N-representability conditions along a potential curve: starting from 7 electrons in 6 orbitals of MgS⁺ at 1.96 Å

We compare three geometries.
A. MgS⁺, with its nuclei 1.96 Å apart along z.
B. MgS⁺, with its nuclei 2.55 Å apart along z.
C. MgS⁺, with its nuclei 4.15 Å apart along z.

We keep 7 electrons in 6 localized ROHF/cc-pVDZ orbitals of the doublet, and freeze the other 20. Filled in the mean field: 1 = sp(S), 2 = σ(Mg–S), 3 = px(S). Half filled: 4 = py(S). Empty: 5 = py(Mg), 6 = σ*(Mg–S). At B, 1 = s(S). At C, 1 = s(S).

H = Σ h_pq E_pq + ½ Σ (pq|rs)(E_pq E_rs − δ_qr E_ps), where E_pq = a_p†a_q + b_p†b_q, and a and b annihilate up and down electrons. Our bounds are for this finite model, defined by these rounded integrals, with h_pq = h_qp, (pq|rs) = (qp|rs) = (rs|pq) and all others zero. Repulsion integrals under 10 were replaced by their mean field. All energies are in millihartree. H leaves out the nuclear repulsion and the frozen electrons' energy, which change with the geometry, so only the gaps can be compared between geometries. Each integral is given at A/B/C.
h11 = −3237/−3377/−3367, h22 = −3423/−2832/−1960, h33 = −2984/−2893/−2804, h44 = −3023/−2931/−2825, h55 = −1643/−1455/−1103, h66 = −2075/−2179/−2214, h12 = −293/−300/−51, h16 = 14/28/31, h26 = 437/525/702, h45 = 269/180/5
(11|11) = 558/545/530, (11|22) = 364/352/272, (11|33) = 417/451/482, (11|44) = 426/461/487, (11|55) = 200/170/120, (11|66) = 279/311/345, (22|22) = 565/439/253, (22|33) = 431/365/252, (22|44) = 437/368/254, (22|55) = 251/228/202, (22|66) = 351/342/262, (33|33) = 444/451/481, (33|44) = 403/409/431, (33|55) = 215/180/119, (33|66) = 302/305/311, (44|44) = 459/468/490, (44|55) = 226/184/120, (44|66) = 304/307/314, (55|55) = 252/254/255, (55|66) = 230/225/180, (66|66) = 274/299/292
(12|12) = 13/32/39, (13|13) = 54/87/106, (14|14) = 56/90/107, (15|15) = 12/0/0, (16|16) = 17/38/64, (23|23) = 67/32/11, (24|24) = 67/31/11, (25|25) = 0/15/30, (26|26) = 55/79/115, (34|34) = 24/25/27, (36|36) = 16/13/16, (45|45) = 23/11/0, (46|46) = 15/13/16, (56|56) = 33/33/23
(11|12) = 33/0/0, (11|16) = 28/36/0, (11|26) = −69/−114/−165, (11|45) = −68/−50/0, (22|12) = 0/51/13, (22|16) = −29/−42/−16, (22|26) = −90/−64/−21, (22|45) = −33/−14/0, (33|12) = 31/32/0, (33|26) = −68/−93/−140, (33|45) = −45/−35/0, (44|12) = 32/32/0, (44|26) = −72/−97/−142, (44|45) = −56/−44/0, (55|16) = −20/−22/−13, (55|26) = 0/31/65, (55|45) = 10/11/0, (66|12) = 0/23/0, (66|16) = −16/−21/0, (66|26) = −28/−33/−66, (66|45) = −11/−10/0
(12|16) = 0/−31/−50, (12|26) = −14/−19/0, (12|45) = −13/0/0, (13|23) = 34/27/0, (14|15) = −22/−19/0, (14|24) = 35/27/0, (15|24) = −19/0/0, (15|56) = −12/0/0, (23|36) = 0/−11/−13, (24|46) = 0/−13/−13, (24|56) = 26/14/0, (25|56) = 12/21/26, (26|45) = 25/22/0

We want one set of conditions that bounds the energy E of the lowest doublet well at all three geometries. Which are needed where? The variational 2-RDM (two-electron reduced density matrix) lower bound, or bootstrap, is a semidefinite program. Its unknowns are the one- and two-body moments (expectation values), and it minimizes ⟨H⟩ under conditions that the true state meets. The moments that it finds, the minimizer, need not be those of any state. They can be taken real, and averaged over spin rotations and the changes of orbitals' signs that leave H unchanged. For an open shell, averaging over rotations makes the program smaller but the bound weaker. We start with the sum rules ⟨N⟩ = 7, ⟨E_pq N⟩ = 7⟨E_pq⟩ and ⟨S²⟩ = ¾, and with ⟨O†O⟩ ≥ 0 for every O that removes two electrons (the P condition), adds two (Q) or moves one (G). At each step we try further conditions, going on to larger ones, up to a limit, if none gains much. We shortlist them by their results, and from that list keep the cheapest that lowers the largest gap at least two thirds as much as the best.

For orbital 1, say, α1 = a1†a1, β1 = b1†b1, α1′ = 1 − α1, n1 = E11, m1 = 2 − n1, q1 = n1 − 1, S1 is its spin, and z1, s1 and d1 project on zero, single and double occupation. Numbers are computed in floating point unless they are called proved. Proved bounds are rounded outwards. Unproved energies and gains can be off by 1 in their last digit, as we round them so that they add up. Working uses the printed numbers, an expectation value given without working uses the unrounded moments, and a 0 may be a small number rounded.

The upper bounds come from trial states. Their main configurations are given as the number of electrons in each orbital, with their weights rounded down.
At A, the lowest doublet eigenvector is at −13784.573, with 222100 99.4%, 202102 0.16%, 212011 0.13%, 112210 0.09%, 022210 0.05%, 220102 0.03%.
At B, the lowest doublet eigenvector is at −13015.275, with 221200 95.5%, 201202 1.5%, 221110 1.0%, 211111 0.80%, 211201 0.48%, 111202 0.21%.
At C, the lowest doublet eigenvector is at −12002.896, with 222100 53.0%, 202102 25.3%, 212101 20.8%, 112102 0.51%, 122101 0.10%, 022102 0.02%.

Step 1. P, Q and G leave gaps of 2.094, 3.274 and 5.146.

We look at A. We show a few of the moments, rounded, in units of 10⁻⁴. We mostly pick ones that differ a lot from the trial state's, or that a test below depends on.
moment | meaning | trial state | minimizer
m3 | holes in px(S) | 8 | 945
q4 | excess electrons in py(S) | −2 | 944
s4 | py(S) singly occupied | 9966 | 9039
z2 | σ(Mg–S) empty | 17 | 22
S2·S3 | spin correlation of σ(Mg–S) and px(S) | 0 | 17
E51E42 | electrons from sp(S) to py(Mg) and from σ(Mg–S) to py(S) | 423 | 713
E62E54 | electrons from σ(Mg–S) to σ*(Mg–S) and from py(S) to py(Mg) | −510 | −814
Against the trial state, the minimizer changes the terms of H that move no electrons by +4.42. Among the others, it saves most on moving two electrons from σ(Mg–S) and py(S) to py(Mg) and σ*(Mg–S) (−1.52), then two electrons from sp(S) and σ(Mg–S) to py(S) and py(Mg) (−1.10), then an electron from py(S) to py(Mg) (−0.81).

To find the numbered tests, we scan thousands of simple inequalities at the minimizer, and pick a few that it breaks, favouring short ones with a large estimated gain. For contrast, we sometimes add one that it meets.

(1) The spin of px(S) can couple to σ(Mg–S) only while that holds one electron, and S2·S3 is −¾ in a singlet and ¼ in a triplet. So S2·S3 ≤ ¼ s2.
⟨¼ s2 − S2·S3⟩ = ¼(43) − 17 = −6.25, which is impossible. The trial state gives 6.4.

We look at B.
moment | meaning | trial state | minimizer
d6 | σ*(Mg–S) doubly occupied | 192 | 269
q3 | excess electrons in px(S) | 0 | 5949
s3 | px(S) singly occupied | 10000 | 3991
S4·S6 | spin correlation of py(S) and σ*(Mg–S) | 9 | −52
E62² | a pair from σ(Mg–S) to σ*(Mg–S) | −2423 | −2672
Against the trial state, the minimizer changes the terms of H that move no electrons by −0.31. Among the others, it saves most on moving a pair from σ(Mg–S) to σ*(Mg–S) (−1.97), then a pair from px(S) to σ*(Mg–S) (−1.26), then an electron from s(S) to σ(Mg–S) (−0.81).

(2) The spin of σ*(Mg–S) can't pair fully with σ(Mg–S) and py(S) at once. They have spin j ≤ 1, and its product with a spin ½ is at least −(j + 1)/2. So S6·(S2 + S4) ≥ −s6.
⟨s6 + S2·S6 + S4·S6⟩ = 39 + (−36) + (−52) = −49, which is impossible. The trial state gives 96.

We look at C.
moment | meaning | trial state | minimizer
m2 | holes in σ(Mg–S) | 7212 | 6034
m3 | holes in px(S) | 2 | 3782
s4 | py(S) singly occupied | 9998 | 8271
m3q4 | holes in px(S) times excess electrons in py(S) | 0 | 2344
E62 | an electron from σ(Mg–S) to σ*(Mg–S) | −422 | −389
Against the trial state, the minimizer changes the terms of H that move no electrons by +17.85. Among the others, it saves most on moving an electron from σ(Mg–S) to σ*(Mg–S) (−21.67).

(3) X = α5 + α6 + β6 − α2′ − β2′ takes integer values, so X(X − 1) ≥ 0.
⟨½X(X − 1)⟩ = ⟨α2′ + β2′ + α2′β2′ − α2′α5 − β2′α5 − α2′α6 − β2′α6 − α2′β6 − β2′β6 + α5α6 + α5β6 + α6β6⟩ = 3017 + 3017 + 2693 − 203 − 217 − 2978 − 2880 − 2880 − 2978 + 172 + 163 + 2487 = −587, which is impossible. The trial state gives 5.

(4) X = m3 − q4, or 3 less the electrons in px(S) and py(S), takes integer values, so X² ≥ X.
⟨X⟩ = ⟨m3 − q4⟩ = 3782 − 1722 = 2060
⟨X²⟩ = ⟨1 + m3 + 2 z3 − s4 − 2 m3q4⟩ = 10000 + 3782 + 2(2) − 8271 − 2(2344) = 827
⟨½X(X − 1)⟩ = ½(827) − ½(2060) = −616.5, which is impossible. The trial state gives 0.8.

Erdahl's T1 condition is ⟨O†O + OO†⟩ ≥ 0 for any sum O of products of three annihilators. The three-body terms cancel. T2 is like T1, but for products of a creator followed by two annihilators. T2′ extends T2 by letting each of its two squares add its own single annihilators, on any of the same orbitals, to O. Braces limit O to some orbitals. Three sets in braces give the orbitals for each of O's three factors. Doublet or quartet limits O to that spin. We can ask that a few orbitals have a positive reduced density matrix, with only the electron numbers and spins that the other orbitals can complete. Its higher moments are new unknowns, shared with any other condition on those orbitals.
A condition's cost is its number of Lagrange multipliers: one for an equation or inequality, and r(r + 1)/2 for each spin block with r rows, which makes 2034 for P, Q and G. Its gain is the rise in the bound when we add it and solve again.
To search for good orbitals for a type of condition, we estimate the gains of many choices at one geometry, solve with up to three of the most promising, and list the best at that geometry. Other candidates may just take the orbitals of a numbered test. In all we solve with 18 conditions, and list 10.
condition | cost | gain at A | gain at B | gain at C | largest gap
(4) alone | 1 | 0.000 | 0.000 | 2.146 | 3.274
(3) alone | 1 | 0.000 | 0.000 | 1.007 | 4.139
density matrix of {2,3} | 15 | 0.033 | 0.086 | 0.003 | 5.143
(1) for every choice of orbitals | 30 | 0.037 | 0.047 | 0.000 | 5.146
(2) for every choice of orbitals | 60 | 0.003 | 0.092 | 1.114 | 4.032
density matrix of {2,3,4} | 104 | 0.038 | 0.153 | 2.716 | 3.121
quartet T1 | 210 | 0.323 | 0.139 | 0.010 | 5.136
T1 on {2,4,5,6} | 220 | 0.035 | 0.132 | 3.921 | 3.142
density matrices of {1,2,4}, {2,3,4} and {2,4,6} | 312 | 0.144 | 0.471 | 3.716 | 2.803
T2′ on {3,6}†{1,2}{3,6} | 336 | 0.189 | 0.158 | 0.035 | 5.111
We keep (4) alone, and the gaps become 2.094, 3.274 and 3.000.

Step 2. The largest gap is at B.
moment | meaning | trial state | minimizer
q3 | excess electrons in px(S) | 0 | 5949
s3 | px(S) singly occupied | 10000 | 3991
S2·S3 | spin correlation of σ(Mg–S) and px(S) | −10 | 58
E32² | a pair from σ(Mg–S) to px(S) | 0 | 125
E62² | a pair from σ(Mg–S) to σ*(Mg–S) | −2423 | −2672

(5) An orbital that is empty or doubly occupied acts as a spin ½ (Anderson's pseudospin), which adding a pair flips. W = ¼[(n2 − 1)(n3 − 1) + (E23² + E32²)] is a product of the pseudospins of σ(Mg–S) and px(S). It is ¼ or −¾ if neither is singly occupied, and otherwise 0. So W ≤ ¼(1 − s3).
⟨¼(1 − s3) − W⟩ = ⟨¼ − ¼ q3 − ¼ s3 + ¼ m2q3 − ½ E32²⟩ = 2500 − ¼(5949) − ¼(3991) + ¼(99) − ½(125) = −22.75, which is impossible. The trial state gives 0.

(6) This tests the amplitude for moving an electron from σ(Mg–S) to σ*(Mg–S) with the T1 operators u = a2b3a6, v = b2a3a6 and w = a3a6b6, writing (u,v) for ⟨u†v + vu†⟩.
(u,u) = ⟨α2β3α6 + α2′β3′α6′⟩ = ⟨α2′ − α2′β3 − α2′α6 + β3α6⟩ = 265 − 177 − 258 + 160 = −10, which is already impossible
(v,v) = ⟨β2α3α6 + β2′α3′α6′⟩ = ⟨β2′ − β2′α3 − β2′α6 + α3α6⟩ = 265 − 177 − 233 + 176 = 31
(w,w) = ⟨α3α6β6 + α3′α6′β6′⟩ = ⟨1 − α3 − α6 − β6 + α3α6 + α3β6 + α6β6⟩ = 10000 − 7974 − 288 − 288 + 176 + 160 + 269 = 2055
(u,v) = ⟨−a2†b3†b2a3⟩ = 39
(u,w) = ⟨−a3†b6†b3a2⟩ = −211
(v,w) = ⟨−b6†b2 + b6†b2α3 + b6†b2α6⟩ = −137 + 232 + (−30) = 65
For O = 7u − 3v + w, (O,O) = 49(−10) + 9(31) + 2055 − 42(39) + 14(−211) − 6(65) = −3138, which is impossible. The trial state gives 3353.

We solve with 13 conditions, and list 9.
condition | cost | gain at A | gain at B | gain at C | largest gap
(5) alone | 1 | 0.000 | 0.036 | 0.000 | 3.238
T1 on {3}{6}{2,6} | 7 | 0.125 | 0.273 | 0.000 | 3.001
density matrix of {2,3} | 15 | 0.033 | 0.086 | 0.000 | 3.188
T2 on {3,4,6}†{6}{2,3} | 99 | 0.100 | 0.281 | 0.034 | 2.993
density matrix of {1,2,6} | 104 | 0.358 | 0.140 | 0.058 | 3.134
density matrix of {2,3,6} | 104 | 0.212 | 0.702 | 0.448 | 2.572
density matrices of {1,2,6}, {2,3,6} and {2,4,6} | 312 | 0.512 | 1.391 | 1.549 | 1.883
density matrices of {1,2,4}, {2,3,4} and {2,4,6} | 312 | 0.144 | 0.471 | 1.570 | 2.803
T2′ on {2,6}†{2,6}{3,4} | 336 | 0.117 | 0.491 | 0.418 | 2.783
We keep the density matrices of {1,2,6}, {2,3,6} and {2,4,6}, and the gaps become 1.582, 1.883 and 1.451.

Step 3. The largest gap is at B.
moment | meaning | trial state | minimizer
n5 | electrons in py(Mg) | 210 | 173
q3 | excess electrons in px(S) | 0 | 5158
s3 | px(S) singly occupied | 10000 | 4822
q3m4 | excess electrons in px(S) times holes in py(S) | 0 | 5165
E21 | an electron from s(S) to σ(Mg–S) | 141 | 170

(7) X = α3 + β5 − β4′ takes integer values, so X(X − 1) ≥ 0.
⟨½X(X − 1)⟩ = ⟨β4′ − α3β4′ + α3β5 − β4′β5⟩ = 2648 − 2624 + 49 − 80 = −7, which is impossible. The trial state gives 6.

(8) This tests the spins and occupations of px(S), py(S) and py(Mg) with the T1 operators u = b3a4a5, v = a3b4a5 and w = a3a4b5.
(u,u) = ⟨β3α4α5 + β3′α4′α5′⟩ = ⟨α4′ − β3α4′ + β3α5 − α4′α5⟩ = 2648 − 2624 + 49 − 80 = −7, which is already impossible
(v,v) = ⟨α3β4α5 + α3′β4′α5′⟩ = ⟨β4′ − α3β4′ + α3α5 − β4′α5⟩ = 2648 − 2624 + 51 − 11 = 64
(w,w) = ⟨α3α4β5 + α3′α4′β5′⟩ = ⟨α4′ − α3α4′ + α3β5 − α4′β5⟩ = 2648 − 2606 + 49 − 11 = 80
(u,v) = ⟨−a3†b4†b3a4⟩ = 18
(u,w) = ⟨−a3†b5†b3a5⟩ = 2
(v,w) = ⟨−a4†b5†b4a5⟩ = −69
For O = 3u − 2v − w, (O,O) = 9(−7) + 4(64) + 80 − 12(18) − 6(2) + 4(−69) = −231, which is impossible. The trial state gives 64.

We solve with 21 conditions, and list 9.
condition | cost | gain at A | gain at B | gain at C | largest gap
(7) for every choice of orbitals | 60 | 0.000 | 0.030 | 0.000 | 1.853
density matrix of {1,2,3} | 104 | 0.164 | 0.060 | 0.001 | 1.823
density matrix of {3,4,5} | 104 | 0.067 | 0.114 | 0.151 | 1.769
quartet T1 | 210 | 0.313 | 0.022 | 0.003 | 1.861
T2 on {4,5,6}†{5}{1,2,6} | 216 | 0.000 | 0.004 | 0.000 | 1.879
T1 on {2,3,4,5} | 220 | 0.000 | 0.098 | 0.028 | 1.785
T1 on {5,6}{1,2,4}{2,3,4,5} | 823 | 0.294 | 0.254 | 0.152 | 1.629
T2 on {2,4,5}†{5,6}{1,2,4} | 837 | 0.012 | 0.023 | 0.009 | 1.860
density matrix of {2,4,5,6} | 846 | 0.790 | 0.980 | 1.354 | 0.903
We keep the density matrix of {2,4,5,6}, and the gaps become 0.792, 0.903 and 0.097.

Step 4. The largest gap is at B.
moment | meaning | trial state | minimizer
m4 | holes in py(S) | 212 | 3964
q3 | excess electrons in px(S) | 0 | 3816
s3 | px(S) singly occupied | 10000 | 6172
E21 | an electron from s(S) to σ(Mg–S) | 141 | 162
E62² | a pair from σ(Mg–S) to σ*(Mg–S) | −2423 | −2480

(9) W = 5 S4·S5 − 3 S3·S5 vanishes unless py(Mg) has an unpaired electron. If only orbital 4 has one too, W ≥ −15/4, and if only 3 has, W ≥ −¾. If both have, W is ½ in the quartet and −4 or 3 in the doublets. So W ≥ −4 s5.
⟨4 s5 + 5 S4·S5 − 3 S3·S5⟩ = 4(153) + 5(−102) − 3(10) = 72, so it holds. The trial state gives 146.

We solve with 25 conditions, and list 11. From a long list like this one we also drop some at random, but never the best of all at that geometry.
condition | cost | gain at A | gain at B | gain at C | largest gap
T2 on {1,2}†{3}{1,2} | 46 | 0.040 | 0.004 | 0.000 | 0.899
T2′ on {1,2}†{3}{1,2} | 115 | 0.040 | 0.004 | 0.000 | 0.899
T1 on {1,2,4,5} | 220 | 0.086 | 0.000 | 0.000 | 0.903
density matrices of {1,2,3}, {1,2,4} and {1,2,5} | 312 | 0.234 | 0.046 | 0.046 | 0.857
T2 on {1,2,6}†{1,2}{3,4,5} | 837 | 0.113 | 0.041 | 0.013 | 0.862
T1 on {2,3,4,5,6} | 875 | 0.000 | 0.073 | 0.000 | 0.830
density matrices of {2,3,4,6} and {3,4,5,6} | 1692 | 0.144 | 0.560 | 0.031 | 0.648
quartet T2 on {3,4,5,6}†{1,3,4,5,6}{2,3,4,5,6} | 1830 | 0.006 | 0.031 | 0.000 | 0.872
all of T1 | 2695 | 0.314 | 0.215 | 0.016 | 0.688
T2 on {1,2,4,5,6}†{1,2,4}{1,5,6} | 4475 | 0.305 | 0.013 | 0.017 | 0.890
T2′ on {1,2,3,4,6} | 10455 | 0.103 | 0.341 | 0.079 | 0.689
We keep the density matrices of {2,3,4,6} and {3,4,5,6}, and the gaps become 0.648, 0.343 and 0.066.

Step 5. The largest gap is at A. The unit is now 10⁻⁵.
moment | meaning | trial state | minimizer
m3 | holes in px(S) | 78 | 546
q4 | excess electrons in py(S) | −20 | 428
z1 | sp(S) empty | 95 | 148
m1n5 | holes in sp(S) times electrons in py(Mg) | 266 | 413
E21 | an electron from sp(S) to σ(Mg–S) | 133 | 270

(10) This tests the amplitude for moving an electron from sp(S) to σ(Mg–S) with the T2 operators u = b1†a1a5 and v = b1†a2a5.
(u,u) = ⟨α1β1′α5 + α1′β1α5′⟩ = ⟨α1′ − α1′β1′ − α1′α5 + β1′α5⟩ = 226 − 148 − 141 + 65 = 2
(v,v) = ⟨β1′α2α5 + β1α2′α5′⟩ = ⟨α2′ − β1′α2′ + β1′α5 − α2′α5⟩ = 326 − 75 + 65 − 100 = 216
(u,v) = ⟨−a2†a1 + a2†a1β1′ + a2†a1α5⟩ = −135 + 22 + 23 = −90
For O = 2u + v, (O,O) = 4(2) + 216 + 4(−90) = −136, which is impossible. The trial state gives 145.

(11) This tests the amplitude for moving two electrons from sp(S) and py(Mg) to py(S) and σ*(Mg–S) with the T1 operators u = a1b4a5, v = b1a4a5 and w = a4b4a6.
(u,u) = ⟨α1β4α5 + α1′β4′α5′⟩ = ⟨α1′ − α1′β4 − α1′α5 + β4α5⟩ = 226 − 192 − 141 + 104 = −3, which is already impossible
(v,v) = ⟨β1α4α5 + β1′α4′α5′⟩ = ⟨β1′ − β1′α4 − β1′α5 + α4α5⟩ = 226 − 192 − 65 + 101 = 70
(w,w) = ⟨α4β4α6 + α4′β4′α6′⟩ = ⟨1 − α4 − β4 − α6 + α4β4 + α4α6 + β4α6⟩ = 100000 − 50214 − 50214 − 383 + 627 + 174 + 172 = 162
(u,v) = ⟨−a1†b4†b1a4⟩ = 24
(u,w) = ⟨a4†a6†a5a1⟩ = 38
(v,w) = ⟨−a6†b4†b1a5⟩ = −31
For O = 5u − 2v − w, (O,O) = 25(−3) + 4(70) + 162 − 20(24) − 10(38) + 4(−31) = −617, which is impossible. The trial state gives 801.

We solve with 11 conditions, and list 9.
condition | cost | gain at A | gain at B | gain at C | largest gap
(11) with any coefficients | 6 | 0.010 | 0.000 | 0.000 | 0.638
T2 on {1}†{5}{1,2} | 13 | 0.028 | 0.000 | 0.000 | 0.620
T1 on {4}{1,4}{5,6} | 24 | 0.012 | 0.000 | 0.000 | 0.636
quartet T1 | 210 | 0.018 | 0.002 | 0.002 | 0.630
density matrices of {1,2,3}, {1,2,4}, {1,2,5} and {1,4,5} | 416 | 0.231 | 0.057 | 0.059 | 0.417
T2 on {1,2,5} | 423 | 0.036 | 0.000 | 0.000 | 0.612
density matrix of {1,2,4,5} | 846 | 0.585 | 0.147 | 0.060 | 0.196
all of T1 | 2695 | 0.206 | 0.032 | 0.006 | 0.442
T2 on {1,2,4,6}†{1,2,4}{1,2,5,6} | 3906 | 0.242 | 0.012 | 0.035 | 0.406
We keep the density matrix of {1,2,4,5}, and the gaps become 0.063, 0.196 and 0.006.

The non-parallelity error, the largest gap less the smallest, has gone from 3.052 to 0.190. For comparison, P, Q and G would leave 0.936, 1.635 and 0.993 with all of T1 at a cost of 2695, or 0.060, 0.364 and 0.155 with all of T2′ at a cost of 30201.

For the member of the multiplet with Sz = S, which S₊ annihilates, instead of the average over rotations, P, Q and G alone would cost 5772 and leave an energy gap of 0.629 at A, 0.875 at B and 0.406 at C.

For the conditions that we kept, the Lagrange multipliers write H as a constant plus terms with nonnegative expectation values (a sum-of-squares certificate, too long to print). Rounding them and the trial states, checking in exact arithmetic and rounding the result outwards proves −13784.637 ≤ E(A) ≤ −13784.572, −13015.472 ≤ E(B) ≤ −13015.274 and −12002.903 ≤ E(C) ≤ −12002.896.
Evaluating the certificate in the trial state shows where the remaining gap at B is, rounded so as to add up: 0.011 in P, 0.055 in Q, 0.038 in G, 0.013 in the density matrices of {1,2,6}, {2,3,6} and {2,4,6}, 0.042 in the density matrix of {2,4,5,6}, 0.024 in the density matrices of {2,3,4,6} and {3,4,5,6} and 0.013 in the density matrix of {1,2,4,5}. The other condition has under 0.001.